CO₃²⁹⁺ as a T: a lower bound from the local energy of a combination of Slater functions

An electron moves around these fixed nuclei, with positions (x, y, z) in bohr:
  1: charge 6 at (−0.07, 0, 0)
  2: charge 8 at (0.17, 0, 0)
  3: charge 8 at (−0.07, 0.24, 0)
  4: charge 8 at (−0.07, −0.24, 0)
E is the ground-state energy. In atomic units, without the constant repulsion between the nuclei, H = −∇²/2 + V, where V is the sum over the nuclei of −(charge)/(distance from the nucleus). Write Δ for ∇².
A variational calculation with many Gaussians gives E ≈ −119.4 (computed). The task is to prove a lower bound without a basis set.

Terms that are alike share a coefficient, and are written as sums:
  Σ is over all the nuclei
  Σ_A is over nucleus 1
  Σ_C is over nuclei 3 and 4
  Σ_K is over the pair (1, 2), 0.24 apart
  Σ_L is over the pairs (1, 3) and (1, 4), 0.24 apart
  Σ_M is over the pairs (2, 3) and (2, 4), 0.34 apart
  Σ_T is over the triples (1, 2, 3) and (1, 2, 4)
Inside a sum, a, b and d are the electron's distances from the first, second and third nucleus. So |∇a| = 1 and Δa = 2/a, and c = ∇a·∇b is the cosine of the angle between the directions to the two nuclei. Also r² = x² + y² + z².

For a positive function P, which may have cusps but no kink across a surface, the local energy of φ = P is
  W = Hφ/φ = V − ΔP/(2P).
For any state ψ, integration by parts gives ⟨ψ|H − W|ψ⟩ = ∫|∇ψ − ψ∇φ/φ|²/2 ≥ 0, so E ≥ inf W (Barta's inequality). If P is a linear combination of fixed functions, W ≥ a given bound is one linear constraint on the coefficients for each point, so the best bound comes from linear programs, and needs no integrals. Only a few constraints are active. Adding a multiple of f to P changes W at the rate ((V − W)f − Δf/2)/P. The sum of these rates, weighted by the active constraints' Lagrange multipliers, is the rate at which the best bound starts to change, so it gives the coefficient's sign. The exception is an f that outgrows P far away, as a negative coefficient would then make P negative. Limits are for ε → 0⁺. Where W diverges, the constraint is that its leading coefficient is not negative, and the rates are those of that coefficient. The rates use the printed coefficients. Multipliers and optimized values are only computed. The multipliers add up to 1, apart from those where W diverges, and negligible ones are left out. “Proved” means that P > 0 and W ≥ the bound were verified for all configurations by interval arithmetic on boxes, with 1/r as a coordinate far away, and with each pole bounded through its coefficient. Proved bounds are rounded down, and the gaps and their percentages come from the bounds and E as printed.

Far away, W tends to −k²/2 if P falls off as exp(−kr), so the bound can only approach E if k ≤ √(−2E) ≈ 15.5. Start with equal orbitals on all the nuclei, P = Σ(exp(−13a)). At a nucleus, W has a pole with coefficient 13/P minus the charge. For one nucleus of each kind:
  nucleus 1: P ≈ 1.132, coefficient 5.484
  nucleus 2: P ≈ 1.068, coefficient 4.172
  nucleus 3: P ≈ 1.058, coefficient 4.287
No pole is negative, and E ≥ −162 is proved, which leaves a gap of 43 to the computed E. W is lowest at (0.04, 0.09, 0), 0.14 from nucleus 1, which is constraint (1).

Each new term comes from a scan of simple ones, with exponents and constants sized from the variational calculation. Every candidate in turn is added, with all the coefficients roughly optimized, and is set aside if that fails or makes them very large. One of the rest is picked by how close its bound comes to the computed E, with a penalty for a long formula. The other candidates shown are sampled afterwards, favouring those that gain, but leaving out any that beat it or nearly tie. Pairs of the candidates shown are tried too, though some may be skipped. A pair is kept only if it looks clearly better than those tried that include the term picked and have no tiny coefficient. The search also tries dropping a term that it added earlier. These tries are reported only when they are adopted.

Round 1. About 120 candidates are tried for a term βf, including these:
  f = Σ_T(exp(−4.4a − 4.4b − 4.4d)).
  f = Σ_K(exp(−13a)/(0.5 + b)), Δf = Σ_K((−26/(a(0.5 + b)) + 169/(0.5 + b) − 2/(b(0.5 + b)²) + 26c/(0.5 + b)² + 2/(0.5 + b)³) exp(−13a)).
  f = exp(−13√(0.05 + r²)), Δf = (169r²/(0.05 + r²) + 13r²/((0.05 + r²)√(0.05 + r²)) − 39/√(0.05 + r²)) exp(−13√(0.05 + r²)).
  f = Σ_C(exp(−13a)/(0.5 + a)), Δf = Σ_C((−26/(a(0.5 + a)) + 169/(0.5 + a) − 2/(a(0.5 + a)²) + 26/(0.5 + a)² + 2/(0.5 + a)³) exp(−13a)).
  f = Σ_C(exp(−13a)/(0.2 + a)), Δf = Σ_C((−26/(a(0.2 + a)) + 169/(0.2 + a) − 2/(a(0.2 + a)²) + 26/(0.2 + a)² + 2/(0.2 + a)³) exp(−13a)).
  f = Σ_T(abd exp(−4.4a − 4.4b − 4.4d)).
  f = Σ_K(a exp(−13b)), Δf = Σ_K((2/a − 26a/b + 169a − 26c) exp(−13b)). It outgrows P far away, so β ≥ 0.
With all the coefficients optimized again:
  f | rate at (1) | best β | bound
  Σ_T(exp(−4.4a − 4.4b − 4.4d)) | 29 | 7.3 | −129
  Σ_K(exp(−13a)/(0.5 + b)) | 14 | 1.1 | −157
  exp(−13√(0.05 + r²)) | 7.0 | 9.9 | −143
  Σ_C(exp(−13a)/(0.5 + a)) | −10 | −0.32 | −158
  Σ_C(exp(−13a)/(0.2 + a)) | −26 | −0.091 | −159
  Σ_T(abd exp(−4.4a − 4.4b − 4.4d)) | 0.058 | 34 | −160
  Σ_K(a exp(−13b)) | −3.5 | no gain (meaning under about 1% of what is left to gain)
Keep Σ_T(exp(−4.4a − 4.4b − 4.4d)), so that P = Σ(exp(−13a)) + β Σ_T(exp(−4.4a − 4.4b − 4.4d)).
With β = 7, E ≥ −129.6 is proved, which leaves a gap of 10.

Round 2. About 120 candidates are tried for a term γf, including these:
  f = Σ_A(a² exp(−20a)), Δf = Σ_A((6 − 120a + 400a²) exp(−20a)).
  f = exp(−20√(0.02 + r²)), Δf = (400r²/(0.02 + r²) + 20r²/((0.02 + r²)√(0.02 + r²)) − 60/√(0.02 + r²)) exp(−20√(0.02 + r²)).
  f = Σ_M(exp(−10.4a − 2.6b)), Δf = Σ_M((−20.8/a − 5.2/b + 6.76(17 + 8c)) exp(−10.4a − 2.6b)).
  f = Σ_K(exp(−13a − 6.5b)), Δf = Σ_K((−26/a − 13/b + 211.25 + 169c) exp(−13a − 6.5b)).
  f = Σ_K(exp(−6.5a − 13b)), Δf = Σ_K((−13/a − 26/b + 211.25 + 169c) exp(−6.5a − 13b)).
  f = Σ_L(ab exp(−10a − 10b)), Δf = Σ_L((2a/b + 2b/a − 20a(2 + c) − 20b(2 + c) + 2c + 200ab(1 + c)) exp(−10a − 10b)).
  f = Σ_K((b − a) exp(−13b)), Δf = Σ_K((−2/a + 2/b − 52 + 26a/b − 169a + 169b + 26c) exp(−13b)).
With all the coefficients optimized again:
  f | best γ | bound
  Σ_A(a² exp(−20a)) | 76 | −127.6
  exp(−20√(0.02 + r²)) | −4.7 | −127.7
  Σ_M(exp(−10.4a − 2.6b)) | no gain
  Σ_K(exp(−13a − 6.5b)) | −1.8 | −127.3
  Σ_K(exp(−6.5a − 13b)) | no gain
  Σ_L(ab exp(−10a − 10b)) | 52 | −126.5
  Σ_K((b − a) exp(−13b)) | −4.0 | −129.1
Keep Σ_L(ab exp(−10a − 10b)), so that P = Σ(exp(−13a)) + β Σ_T(exp(−4.4a − 4.4b − 4.4d)) + γ Σ_L(ab exp(−10a − 10b)).
With γ = 50 and β = 5, E ≥ −126.6 is proved, which leaves a gap of 7.2.
At the optimum, the active constraint is:
  (1) (−0.1, 0.167, 0), 0.079 from nucleus 3: multiplier 1

Round 3. About 120 candidates are tried for a term δf, including these:
  f = Σ_K(exp(−13a)/(0.2 + b)), Δf = Σ_K((−26/(a(0.2 + b)) + 169/(0.2 + b) − 2/(b(0.2 + b)²) + 26c/(0.2 + b)² + 2/(0.2 + b)³) exp(−13a)).
  f = Σ_M((a − b)² exp(−6.5a − 6.5b)), Δf = Σ_M((4(a − b)/a − 13(a − b)²/a − 4(a − b)/b − 13(a − b)²/b + 4(1 − c) + 84.5(1 + c)(a − b)²) exp(−6.5a − 6.5b)).
  f = Σ_K((a − b)² exp(−6.5a − 6.5b)), Δf = Σ_K((4(a − b)/a − 13(a − b)²/a − 4(a − b)/b − 13(a − b)²/b + 4(1 − c) + 84.5(1 + c)(a − b)²) exp(−6.5a − 6.5b)).
  f = Σ_K(b exp(−13a)), Δf = Σ_K((2/b − 26b/a + 169b − 26c) exp(−13a)). It outgrows P far away, so δ ≥ 0.
With all the coefficients optimized again:
  f | rate at (1) | best δ | bound
  Σ_K(exp(−13a)/(0.2 + b)) | −15 | −0.15 | −124.8
  Σ_M((a − b)² exp(−6.5a − 6.5b)) | 0.20 | 12 | −124.5
  Σ_K((a − b)² exp(−6.5a − 6.5b)) | −0.052 | −2.4 | −126.4
  Σ_K(b exp(−13a)) | −1.5 | no gain
Keep Σ_M((a − b)² exp(−6.5a − 6.5b)), so that P = Σ(exp(−13a)) + β Σ_T(exp(−4.4a − 4.4b − 4.4d)) + γ Σ_L(ab exp(−10a − 10b)) + δ Σ_M((a − b)² exp(−6.5a − 6.5b)).
With δ = 11.6, γ = 70 and β = 5.7, E ≥ −124.6 is proved, which leaves a gap of 5.2.
At the optimum, the active constraints are:
  (1) (−0.1, 0.166, 0), 0.080 from nucleus 3: multiplier 0.44
  (2) (0.16, 0.14, 0), 0.14 from nucleus 2: multiplier 0.3
  (3) (−0.131, 0.042, 0), 0.074 from nucleus 1: multiplier 0.26

Round 4. So far k = 13. Try other values in P = Σ(exp(−ka)) + β Σ_T(exp(−ka/3 − kb/3 − kd/3)) + γ Σ_L(ab exp(−10a − 10b)) + δ Σ_M((a − b)² exp(−0.5ka − 0.5kb)), with k/3 rounded up to two digits, optimizing the coefficients for each:
  k = 11: −130.3
  k = 12: −126.6
  k = 13: −124.5
  k = 14: −128.4
  k = 15: −135.8
So k stays at 13.

Round 5. About 120 candidates are tried for a term ηf, including these:
  f = Σ_K(exp(−13a − 6.5b)).
  f = Σ_K(exp(−6.5a − 6.5b)/(a + b)), Δf = Σ_K((−13/(a(a + b)) − 13/(b(a + b)) + 84.5(1 + c)/(a + b) − 2/(a(a + b)²) − 2/(b(a + b)²) + 26(1 + c)/(a + b)² + 4(1 + c)/(a + b)³) exp(−6.5a − 6.5b)).
  f = Σ_L(exp(−13b)/(0.2 + a)), Δf = Σ_L((−26/(b(0.2 + a)) + 169/(0.2 + a) − 2/(a(0.2 + a)²) + 26c/(0.2 + a)² + 2/(0.2 + a)³) exp(−13b)).
  f = Σ_M(exp(−10.4a − 2.6b)).
  f = Σ_C(a exp(−13a)), Δf = Σ_C((2/a − 52 + 169a) exp(−13a)). It outgrows P far away, so η ≥ 0.
  f = Σ_L(exp(−6.5a − 13b)), Δf = Σ_L((−13/a − 26/b + 211.25 + 169c) exp(−6.5a − 13b)).
  f = Σ_M((a + b)² exp(−6.5a − 6.5b)), Δf = Σ_M((4(a + b)/a − 13(a + b)²/a + 4(a + b)/b − 13(a + b)²/b + 4(1 + c) − 52(1 + c)(a + b) + 84.5(1 + c)(a + b)²) exp(−6.5a − 6.5b)). It outgrows P far away, so η ≥ 0.
With all the coefficients optimized again:
  f | rates at (1), (2), (3) | weighted sum | best η | bound
  Σ_K(exp(−13a − 6.5b)) | −1.4, −0.88, −1.3 | −1.2 | −0.75 | −123.7
  Σ_K(exp(−6.5a − 6.5b)/(a + b)) | −7.7, −7.5, −11 | −8.5 | −0.094 | −123.8
  Σ_L(exp(−13b)/(0.2 + a)) | 46, −6.2, −9.4 | 16 | 0.0094 | −124.4
  Σ_M(exp(−10.4a − 2.6b)) | −2.0, 5.2, −2.3 | 0.082 | no gain
  Σ_C(a exp(−13a)) | 0.52, −0.084, −0.61 | 0.045 | no gain
  Σ_L(exp(−6.5a − 13b)) | 11, −0.84, −0.25 | 4.5 | 0.044 | −124.4
  Σ_M((a + b)² exp(−6.5a − 6.5b)) | −0.44, 0.45, −0.38 | −0.16 | no gain
Keep Σ_K(exp(−13a − 6.5b)), so that P = Σ(exp(−13a)) + β Σ_T(exp(−4.4a − 4.4b − 4.4d)) + γ Σ_L(ab exp(−10a − 10b)) + δ Σ_M((a − b)² exp(−6.5a − 6.5b)) + η Σ_K(exp(−13a − 6.5b)).
With η = −0.8, δ = 10, γ = 60 and β = 5.4, E ≥ −123.8 is proved, which leaves a gap of 4.4.

In all, P = Σ(exp(−13a)) + 5.4 Σ_T(exp(−4.4a − 4.4b − 4.4d)) + 60 Σ_L(ab exp(−10a − 10b)) + 10 Σ_M((a − b)² exp(−6.5a − 6.5b)) − 0.8 Σ_K(exp(−13a − 6.5b))
gives E ≥ −123.8. The gap is 3.7% of the binding energy, −E.